Hydrogen in a hard sphere with a field gradient and a magnetic field

In atomic units and without spin, H = ½(p + A)² − 1/r + 0.6(2z² − x² − y²), with A = (−y, x, 0), in the continuum ball r < 2, with ψ = 0 at its wall. Enclose E, the lowest level with L_z = −2 and odd parity in z. Levels are counted within that sector.

Bounds are rounded outwards (lower ones and floors down, upper ones up). Gaps come from the printed numbers.

Split off U = 0.6(2z² − x² − y²) + 0.5(x² + y²), which is at least −2.4 in the ball. The rest, including L_z, separates, and local energies bound its first levels:
level | orbital | at least | with U = −2.4
1 | 4f | 3.342 | 0.942
2 | 6h | 8.245 | 5.845
3 | 5f | 10.631 | 8.231
4 | 8k | 14.326 | 11.926

Try f = r³(2 − r)Y(3, −2), where Y(ℓ, m) are normalized spherical harmonics with Condon–Shortley signs.
  (2z² − x² − y²)Y(3, −2) = r²[(2√11/11)Y(5, −2)], and ⟨r²⟩ = 30/13.
  (x² + y²)Y(3, −2) = r²[(2/3)Y(3, −2) − (2√11/33)Y(5, −2)], and ⟨r²⟩ = 30/13.
With ⟨½p²⟩ = 55/8 and ⟨1/r⟩ = 11/16, E ≤ 6.875 − 0.6875 − 2 + 10/13 ≤ 4.957, and the variance is 26.01. Temple's bound E ≥ ⟨H⟩ − variance/(ρ − ⟨H⟩) needs a floor ρ under level 2 but above ⟨H⟩, and 5.845 is one.

To raise it, replace U by sU − 2.4(1 − s), so that every level rises with s. A floor ρ for one level then stays valid at larger s. There, each negative root of (H − ρ)v = μ(H − ρ)²v in a basis gives a floor ρ + 1/μ for one of the levels below (Lehmann). With 56 polynomials, and each s chosen beforehand from their Ritz values:
s | floor used | new floors, from level 1 | seconds, given the matrices
1 | 11.926 for level 4 | 3.923, 9.211, 11.180 | 0.003
With ρ = 9.211 as the floor for level 2, the single function f gives E ≥ 4.9567 − 26.01/4.254 ≥ −1.2. Four orthogonal functions, each normalized, do better:
function | row of H | row of H² | coefficient
r³(2 − r)Y(3, −2) | 4.9567, 3.2211, 0.6294, 0 | 50.5800, 125.4817, 11.8121, 6.8938 | 50
r³(2 − r)(r − 3/2)Y(3, −2) | 3.2211, 14.6458, 0.3276, 0.4961 | 125.4817, 479.2590, 14.8569, 27.5272 | −13
r⁵(2 − r)Y(5, −2) | 0.6294, 0.3276, 11.7490, 6.5470 | 11.8121, 14.8569, 250.7830, 510.2570 | −4
r⁵(2 − r)(r − 13/8)Y(5, −2) | 0, 0.4961, 6.5470, 27.1947 | 6.8938, 27.5272, 510.2570, 1728.9196 | 1
That mixture has ⟨H⟩ ≈ 10611.6747/2686 ≈ 3.9507, ⟨H²⟩ ≈ 42771.903/2686 ≈ 15.9240 and variance 0.316, so 3.890 ≤ E ≤ 3.951.

Lehmann's lower bound is Temple's for the best mixture. Here it and Ritz's upper bound use polynomials in r, x, y and z that vanish at the wall, and Δ ≈ 5.29 is the distance to level 2.
degree | functions | Lehmann from 5.845 | Lehmann from 9.211 | Ritz | gap/Δ | seconds, given the matrices
4 | 1 | −25 | −1.2 | 5.0 | 1.2 | 0.004
5 | 2 | 3.67 | 3.887 | 3.984 | 0.018 | 0.006
6 | 4 | 3.80 | 3.911 | 3.946 | 0.0066 | 0.004
7 | 6 | 3.911 | 3.9225 | 3.9248 | 4.3e-4 | 0.005
8 | 9 | 3.9218 | 3.92375 | 3.92399 | 4.5e-5 | 0.005
10 | 16 | 3.9238115 | 3.9238191 | 3.9238203 | 2.3e-7 | 0.007

The best function has ⟨2z² − x² − y²⟩ ≈ −0.229 (f has 0) and ⟨x² + y²⟩ ≈ 1.33 (f has 1.54), and its largest weights are 0.9904 on Y(3, −2), 0.0095 on Y(5, −2) and 3.3e-5 on Y(7, −2) (uncertified).

Scaling the applied fields:
factor | steps in s | level 2's floor before | after | lower | upper
0.1 | 0 | 9.805 | 9.805 | 5.14746 | 5.14747
0.3 | 1 | 8.925 | 9.816 | 4.79153 | 4.79154
0.7 | 1 | 7.165 | 9.401 | 4.22145 | 4.22146
1 | 1 | 5.845 | 9.211 | 3.92381 | 3.92383
1.3 | 2 | 4.525 | 9.127 | 3.73900 | 3.73902